Bounds on the spin states of a dimer of face-sharing t₂g ions with two electrons

The cluster has six orbitals and two electrons, with model parameters in eV:
- ions A and B: orbitals a, e and e′ at ε = 0, with a raised by 0.3; U = 2, J = 0.3
Each atom has Σ εᵢnᵢ + U Σ nᵢ↑nᵢ↓, plus Kanamori's (U − 5J/2)nᵢnⱼ − 2J Sᵢ·Sⱼ + J(c†ᵢ↑c†ᵢ↓cⱼ↓cⱼ↑ + h.c.) for each pair of its orbitals. The hopping −t Σσ (c†ᵢσ cⱼσ + h.c.) has t = 0.8 for A(a)–B(a); t = −0.2 for A(e)–B(e) and A(e′)–B(e′).

E(S) is this finite model's lowest energy with total spin S. Which spin is lowest, and how much of the Hilbert space does a proof need?

Bounds are rounded outwards (lower ones down, upper ones up, after a tiny safety margin that can shift even round values). Unless stated otherwise, differences and percentages come from the printed numbers.

Write n(s) for an atom with n electrons and spin s. The atomic multiplets used below are
- A and B: 0(0) at 0; 1(1/2) at 0 and 0.3; 2(1) at 1.4; 2(0) at 1.7, 2 and 2.9

Sort the states of spin S into classes by the multiplet on each atom, merging classes that differ by a symmetry of the bond pattern. If a state's parts have lengths xₖ, then ⟨H⟩ ≥ Σ fₖxₖ² − 2Σ τₖₗxₖxₗ, where fₖ is class k's atomic energy and τₖₗ, for l < k, is the norm of the hopping between two classes. So this comparison matrix's lowest eigenvalue bounds E(S) from below. H also conserves the parity of the electron count in each of {A(a), B(a)}, {A(e), B(e)} and {A(e′), B(e′)}, so each parity sector can have its own matrix, and E(S) is at least the least of their bounds. Numerically a lowest state lies in (even, even, even) for S = 0 and (odd, odd, even) for S = 1. There the matrix has five classes for S = 0 and two classes for S = 1.

class | A B | f | τ to earlier rows, S = 0 | τ to earlier rows, S = 1 | x² at the bound, S = 0 | true weight
1 | 1(1/2) 1(1/2) | 0 | – | no such state | 0.276 | 0.016
2 | 1(1/2) 1(1/2) | 0.3 | no such state | – | – | –
3 | 1(1/2) 1(1/2) | 0.6 | – | no such state | 0.500 | 0.737
4 | 2(1) 0(0) | 1.4 | no such state | 1.00 to 2 | – | –
5 | 2(0) 0(0) | 1.7 | 0.400 to 1 | no such state | 0.010 | <10⁻⁵
6 | 2(0) 0(0) | 2 | 0.327 to 1, 0.924 to 3 | no such state | 0.115 | 0.131
7 | 2(0) 0(0) | 2.9 | 0.231 to 1, 1.31 to 3 | no such state | 0.099 | 0.116

With their entries unrounded, the matrices' lowest eigenvalues are at least −0.425 and −0.292. Next, keep all states below a cut in f. Alone they give an upper bound. Keeping their coupling to the rest, whose own block is replaced by floors from its comparison matrix, gives a lower bound. For S = 0 the cut keeps 9 of 21 states. The last row is a verified diagonalization, and the others took 0.06 s in all.

method | E(0) | E(1)
classes by charge alone | ≥ −0.962 | ≥ −0.592
classes by multiplet | ≥ −0.618 | ≥ −0.292
classes by multiplet and parity | ≥ −0.425 | ≥ −0.292
cut at 1 eV | [−0.308, 0.001] | [−0.292, 0.001]
all states | [−0.3075, −0.3074] | [−0.2913, −0.2912]

For S = 0 the multiplet bound in the sector shown misses the last row's upper end by 0.1176 eV, or 38% of |E(0)|, which measures the gain from hopping. Making the true state's couplings between classes all negative accounts for 84% of the unrounded slack; that part is interference around loops of classes. The ground state is a singlet, and the triplet is 16.1 to 16.3 meV higher. Given its upper bound, the rows down to classes by multiplet already exclude the other spin shown.

With every hopping scaled, the bound by multiplet and parity and a numerical eigenvector give these brackets.

factor | E(0) | E(1) | width/|E(0)|
0.25 | [−0.0108, −0.0058] | [−0.00902, −0.00901] | 86%
0.5 | [−0.051, −0.023] | [−0.03524, −0.03523] | 122%
1.5 | [−1.132, −1.018] | [−0.74766, −0.74765] | 11%
2 | [−1.899, −1.769] | [−1.22425, −1.22424] | 7.3%